A lower bound from overlapping impurity models for a 12-site piece of the triangular lattice in the Hubbard model

The sites, with one orbital each, lie on a triangular grid:

   1       2   3
 4   5   6       7
       8   9      10
        11      12

The 15 nearest-neighbour bonds are 2–3, 4–5–6, 8–9, 1–4, 1–5, 2–6, 3–7, 5–8, 6–8, 6–9, 7–10, 8–11, 9–11 and 10–12. The Hamiltonian is H = −t Σ hᵢⱼ + U Σ nᵢ↑nᵢ↓, where hᵢⱼ = Σσ (c†ᵢσ cⱼσ + h.c.) hops along a bond. Here t = 1 and U = 4, so energies are in units of t.

We bound E₀, the lowest energy of this finite lattice model with 14 electrons, by writing H as small impurity models plus free electrons.

Bounds are rounded outwards (lower ones down, upper ones up). Gaps and their percentages come from the printed numbers.

The one-electron levels are −3.169, −1.805, −1.732, −1.123, −0.402, 0.178, 0.665, 1 (twice), 1.583, 1.732 and 2.073, so 14 free electrons close a shell below a gap of 0.335. The best determinant found, with Sᶻ = 1, gives 0.214 and a Lanczos vector of spin 0 over 627,264 determinants gives E₀ ≤ −1.193. The difference, 1.407, serves as the correlation energy.

Let P be the spin-summed density matrix of free electrons at a temperature τ. For τ = 1, the best of seven tried for single sites, the chemical potential is 0.61 and the occupations, each rounded from its full value, are 1.96, 1.84, 1.82, 1.70, 1.47, 1.21, 0.97, 0.81 (×2), 0.55, 0.49 and 0.38. In P, site i is tied to just one other orbital, its bath fᵢ ∝ Σ Pᵢⱼcⱼ over j ≠ i. Since 4n↑n↓ = 2(n − 1)² + 2(n − 1), we take from H, for each site, the two-orbital piece 2(nᵢ − 1)² − vΣσ(c†ᵢσfᵢσ + h.c.) + a(nᵢ − 1) + b(Σσ f†ᵢσfᵢσ − 1), with fᵢ normalized. What remains has no interaction, and the lowest energies of all the parts add up to a lower bound, although the fᵢ overlap. A piece's lowest energy is taken over all electron numbers. Below, fᵢ is row i of 100P, rounded and without its smallest entries, for the first of the equivalent sites; v, a and b are tuned; and the slack is the piece's mean in the symmetry-averaged trial state less its bound.

sites | fᵢ ∝ | v | a | b | energy ≥ | slack
1, 4 | 36c₄ + 33c₅ − 5c₆ − 5c₈ − 2c₉ | 0.53 | −1.37 | −0.3 | −0.5401 | 0.201
2 | 39c₃ + 37c₆ − 6c₈ − 4c₅ − 4c₇ − 4c₉ − 3c₁₁ − 2c₁₀ | 0.56 | −1.42 | −0.32 | −0.5907 | 0.122
3 | 39c₂ + 39c₇ − 4c₁₀ − 3c₆ − 2c₅ − 2c₁₂ | 0.62 | −1.45 | −0.37 | −0.6837 | 0.124
5 | 33c₁ + 33c₄ + 31c₈ + 30c₆ − 9c₉ − 7c₁₁ − 4c₂ − 2c₃ | 0.84 | −1.24 | −0.58 | −0.9917 | 0.115
6 | 37c₂ + 30c₅ + 30c₉ + 28c₈ − 10c₁₁ − 5c₁ − 5c₄ − 3c₃ − 2c₇ | 0.77 | −1.29 | −0.52 | −0.8905 | 0.117
7 | 39c₃ + 38c₁₀ − 5c₁₂ − 4c₂ − 2c₆ | 0.63 | −1.51 | −0.38 | −0.7106 | 0.092
8 | 33c₁₁ + 31c₅ + 28c₆ + 28c₉ − 6c₂ − 5c₁ − 5c₄ | 0.86 | −1.27 | −0.61 | −1.0302 | 0.101
9 | 34c₁₁ + 30c₆ + 28c₈ − 9c₅ − 4c₂ − 2c₁ − 2c₄ | 0.52 | −1.27 | −0.29 | −0.5088 | 0.119
10 | 41c₁₂ + 38c₇ − 4c₃ − 2c₂ | 0.72 | −1.38 | −0.34 | −0.8424 | 0.122
11 | 34c₉ + 33c₈ − 10c₆ − 7c₅ − 3c₂ | 0.53 | −1.4 | −0.3 | −0.5453 | 0.082
12 | 41c₁₀ − 5c₇ − 2c₃ | 0.44 | −1.56 | −0.23 | −0.4487 | 0.085

The 12 pieces add up to at least −8.3228. H's one-body matrix less theirs has eigenvalues e = 1.0416, 1.5607, 1.6456, 1.6760, 1.7034, 1.7567, 1.7577, 1.7615, 1.7634, 1.9414, 2.0760 and 2.3860, and the remainder is Σ e(n − 1) over those orbitals, plus (U/2)(14 − 12) = 4. With 14 electrons Σ e(n − 1) is at least 1.213, so E₀ ≥ 4 + 1.213 − 8.3228 = −3.1098. The 12 pieces' slacks add up to 1.481, which is 77% of the 1.9168 between this and the upper bound. The pieces take so much hopping that the gap at the Fermi level shrinks from 0.335 to almost nothing in the remainder.

With P unrounded, τ sets how far the baths reach. A piece can also be a bond with its baths (orthogonalized to it and each other), any one-body terms and tuned shares of U. Each bound is found and verified in about 0.3 s for sites and 1.6 s for bonds, and gaps are shares of the correlation energy.

τ | neighbours' share of Σ Pᵢⱼ², i ≠ j | E₀ ≥ from 12 sites | gap | E₀ ≥ from 15 bonds | gap
0.1 | 79% | −4.367 | 226% | −2.546 | 96%
0.2 | 83% | −4.064 | 204% | −2.460 | 90%
0.3 | 86% | −3.836 | 188% | −2.357 | 83%
0.5 | 92% | −3.409 | 157% | −2.205 | 72%
0.7 | 95% | −3.139 | 138% | −2.143 | 68%
1 | 97% | −3.024 | 130% | −2.129 | 67%
2 | 99% | −3.090 | 135% | −2.195 | 71%

Without baths, the bounds and gaps are −6.707 (392%) for sites, −5.022 (272%) for bonds, −2.873 (119%) for triples and −2.318 (80%) for connected sets of four. At best, −2.129 ≤ E₀ ≤ −1.193. At other U, the best of those temperatures give:

U | best determinant | E₀ ≤ | τ | E₀ ≥ from sites | gap | τ | E₀ ≥ from bonds | gap
0.5 | −12.698 | −12.751 | 0.1 | −12.940 | 357% | 0.1 | −12.805 | 102%
1 | −10.624 | −10.831 | 0.5 | −11.358 | 255% | 0.1 | −11.002 | 83%
2 | −6.626 | −7.285 | 1 | −8.291 | 153% | 0.5 | −7.749 | 70%
8 | 9.883 | 8.702 | 2 | 5.929 | 235% | 1 | 7.339 | 115%